Weighted clusters for the spin-1/2 J–Q model on an eight-coordinated tetragonal net, J = (0.6, 0.2, 1), Q = 1

Spins 1/2 sit on an infinite eight-coordinated tetragonal net. Its 3D cell has four sites (A1 to A4), and A2(−1,0,−1) is A2 shifted by (−1,0,−1) cells. Each cell's 16 bonds form three symmetry classes:
class 1, J₁ = 0.6: A1–A2, A1–A2(−1,0,−1), A3–A4, A3–A4(1,0,1) (making chains)
class 2, J₂ = 0.2: A1–A3(−1,0,0), A1–A3(0,1,0), A1–A4, A1–A4(0,1,1), A2–A3, A2–A3(0,1,1), A2–A4(0,0,1), A2–A4(1,1,1) (making sheets)
class 3, J₃ = 1: A1–A1(1,1,1), A2–A2(0,1,0), A3–A3(1,0,0), A4–A4(0,0,1) (making chains)
H = Σ J Sᵢ·Sⱼ − Q Σ R counts each bond once, with Q = 1 and ħ = 1. Each cell has a term R on the rings A1–A3(−1,0,0)–A2(−1,0,0)–A4(0,1,1) and A1–A3(0,1,0)–A2(0,0,−1)–A4. On a ring 1–2–3–4, R = Π₁₂Π₃₄ + Π₁₄Π₂₃, with the singlet projector Πᵢⱼ = 1/4 − Sᵢ·Sⱼ. Bound the ground-state energy per site, e.

Bounds are rounded outwards (lower ones down, upper ones up). Unless stated otherwise, gaps and percentages come from the printed numbers.

Let c₁, c₂, c₃ be the means of ⟨S·S⟩ over each class and r that of ⟨R⟩ over the rings. Then e = 0.6 c₁ + 0.4 c₂ + c₃ − 0.5 r. One bond has S·S = −3/4, 1/4 at total spin 0, 1, with levels −0.45, 0.15 in class 1; −0.15, 0.05 in class 2; −0.75, 0.25 in class 3. R lies between 0 and 3/2. Term by term, e ≥ −0.45 − 2 × 0.15 − 0.75 − (1/2) × 1.5 = −2.2500.

Any state bounds e from above. These repeat a unit along the given cell vectors, perhaps with commuting or disjoint gates on top, so that interval arithmetic can evaluate them on the infinite lattice.
optimized unit | repeated by | e ≤
eight unentangled spins | (1,1,0) (1,0,1) (0,1,1) | −0.75 + 10⁻⁶
one 16-site cluster | (1,1,2) (1,1,0) (1,−1,0) | −0.8067
one 16-site cluster joined by four 4-site gates | (1,1,2) (1,1,0) (1,−1,0) | −0.8374

For Anderson's cluster bound, spread one cell's total couplings, 2.4 for c₁, 1.6 for c₂, 4 for c₃ and −2 for r, over the matching terms in a cluster, to make an operator W. Averaged over its symmetry copies, ⟨W⟩ = 4e in the ground state, so e ≥ λ/4 for its lowest eigenvalue λ. The weights can be tuned, and other terms added with weights that cancel over equivalent places, since neither changes that average. These are five of 29 clusters tried with tuned weights, each the best trade-off of bound and simplicity in its size range, except IV, picked as a weaker contrast:
I, a class-2 bond with eight of its 14 neighbours: A1, A3(−1,0,0), A4, A2(−1,−1,−1), A4(0,0,1), A2(−1,0,−1), A3, A1(−1,−1,−1), A2(−1,0,0), A4(0,1,1)
II, a class-2 bond with ten of its 14 neighbours: A1, A3(−1,0,0), A4, A2(−1,−1,−1), A3, A1(−1,−1,−1), A2, A4(−1,0,0), A2(−1,0,0), A4(0,1,1), A3(−2,0,0), A1(1,1,1)
III, A1 with its eight neighbours and four further sites: A1, A2, A2(−1,0,−1), A1(1,1,1), A1(−1,−1,−1), A2(0,1,0), A2(−1,−1,−1), A4, A3(−1,0,0), A3(0,1,0), A4(0,1,1), A2(−1,0,0), A2(0,0,−1)
IV, A1 with six of its eight neighbours and six further sites: A1, A2, A2(−1,0,−1), A4, A3(−1,0,0), A3(0,1,0), A4(0,1,1), A2(−1,0,0), A2(0,0,−1), A3, A4(0,1,0), A4(0,0,1), A3(−1,1,0)
V, A1 with its eight neighbours and six further sites: A1, A2, A2(−1,0,−1), A1(1,1,1), A1(−1,−1,−1), A2(0,1,0), A2(−1,−1,−1), A4, A3(−1,0,0), A3(0,1,0), A4(0,1,1), A2(−1,0,0), A2(0,0,−1), A1(1,0,1), A1(−1,0,−1)

The table has certified lower bounds on e, with the number of free weights in brackets. The gap is from a row's best bound to the best trial state's energy, relative to 0.7749, that state's depth below the infinite-temperature energy −0.0625.
cluster | sites | bonds by class | equal weights | tuned weights | added pair terms | added four-site terms | gap | seconds
I | 10 | 4+7+4 | −1.3827 | −1.1286 (6) | −1.1131 (13) | −1.0978 (90) | 34% | 2
II | 12 | 4+9+4 | −1.2396 | −1.0574 (7) | −1.0460 (17) | not run | 27% | 1
III | 13 | 4+12+4 | −1.2300 | −0.9749 (4) | −0.9693 (11) | not run | 17% | 2
IV | 13 | 6+12+4 | −1.1859 | −1.1693 (3) | −1.1345 (9) | not run | 38% | 0.8
V | 15 | 6+12+4 | −1.2419 | −0.9749 (5) | −0.9687 (16) | not run | 17% | 19
On V, tuned weights close 66% of the gap from −1.2419 and added pair terms 1.5%. The 12 sites of II beat the 13 of IV by 0.0885.

Number the sites of III from 1 to 13. Each row's terms share its weight evenly.
for | terms | equal weight | mean in a ground state of that W | tuned weight
c₁ | 1–2, 1–3 | 1.2 | −0.178 | 2.51
c₁ | 4–6, 5–7 | 1.2 | −0.324 | −0.11
c₂ | 1–8, 1–9, 1–10, 1–11 | 8/15 | −0.292 | 3.83
c₂ | 6–10, 6–11, 7–8, 7–9 | 8/15 | −0.130 | 0.06
c₂ | 8–13, 9–12, 10–13, 11–12 | 8/15 | −0.499 | −2.29
c₃ | 1–4, 1–5 | 2 | −0.282 | 3.95
c₃ | 2–6, 3–7 | 2 | −0.616 | 0.05
r | 1–9–12–11, 1–10–13–8 | −2 | 1.015 | −2
Equal weights let c₃ be −0.616 on 2–6 but −0.282 on the equivalent 1–4. Tuning gives these two terms the weights 0.025 and 2.0, and both means become −0.336 in a mixture of the tuned W's lowest states. For total Sᶻ = 1/2, 3/2, 5/2, 7/2, 9/2, W's lowest levels are −3.8995, −3.8995, −3.8995, −3.8985, −3.8962, and no other sector goes below the least of them. With these rounded weights, interval Cholesky factorization proves W ≥ −3.8995, so e ≥ −0.9749.

That optimum still tells apart operators that the lattice makes equivalent. Added terms equalize the sets (a) and (b) in turn, each the best of up to four tried, using three of the seven further free weights.
set | added terms | mean just before its turn | weight
(a) | S·S on 1–12, 1–13 | 0.203 | −1.4
(a) | S·S on 8–10, 9–11 | 0.250 | 1.4
(b) | S·S on 1–6, 1–7 | 0.228 | −1.4
(b) | S·S on 2–4, 3–5 | 0.247 | 1.4
(b) | S·S on 8–9, 10–11 | 0.241 | 0
The eight earlier weights are now 2.54, −0.14, 4.19, −0.01, −2.58, 3.99, 0.01, −2. With this rounding, W ≥ −3.8779, so e ≥ −0.9695, a gain of 0.0054. With unrounded weights, the two steps bring 59% and 41% of the gain. The table's −0.9693 comes from a separate certificate, with all eleven free weights tuned to seven decimals.

The best lower bound is the table's entry for V with added pair terms, whose certificate isn't printed. So −0.9687 ≤ e ≤ −0.8374, which is 0.0874 to 0.2187 below the unentangled state's −0.75. Diagonalizing 16 sites with periods (1,1,2) (1,−1,0) (0,1,−1) gives an uncertified −0.9651.
uncertified mean | optimum of cluster V | best trial state | difference × coefficient in e
c₁ | −0.2744 | −0.2689 | 0.0033
c₂ | −0.3072 | −0.2564 | 0.0203
c₃ | −0.3323 | −0.3125 | 0.0198
r | 0.6977 | 0.5221 | 0.0878
The last column adds up to 0.1312, which differs from cluster V's gap of 0.1313 owing to rounding.

Retuning cluster III, without added terms, at other values of Q gives these bounds, beside its uncertified means:
Q | e ≥ | c₁ | c₂ | c₃ | r
0.25 | −0.7402 | −0.30 | −0.24 | −0.40 | 0.52
0.5 | −0.8102 | −0.29 | −0.27 | −0.38 | 0.60
0.75 | −0.8891 | −0.28 | −0.29 | −0.36 | 0.66
1.25 | −1.0660 | −0.26 | −0.31 | −0.32 | 0.75
1.5 | −1.1613 | −0.25 | −0.32 | −0.30 | 0.78
2 | −1.3611 | −0.23 | −0.33 | −0.27 | 0.82
Used as a trial state at another Q, the original ground state has energy e + (−0.5 r)(Q − 1), which can't be below that row's bound. Since e ≤ −0.8374, Q = 2 gives r ≤ (−1.3611 + 0.8374)/(−0.5) ≤ 1.048 and Q = 0.25 gives r ≥ (−0.7402 + 0.8374)/0.375 ≥ 0.259.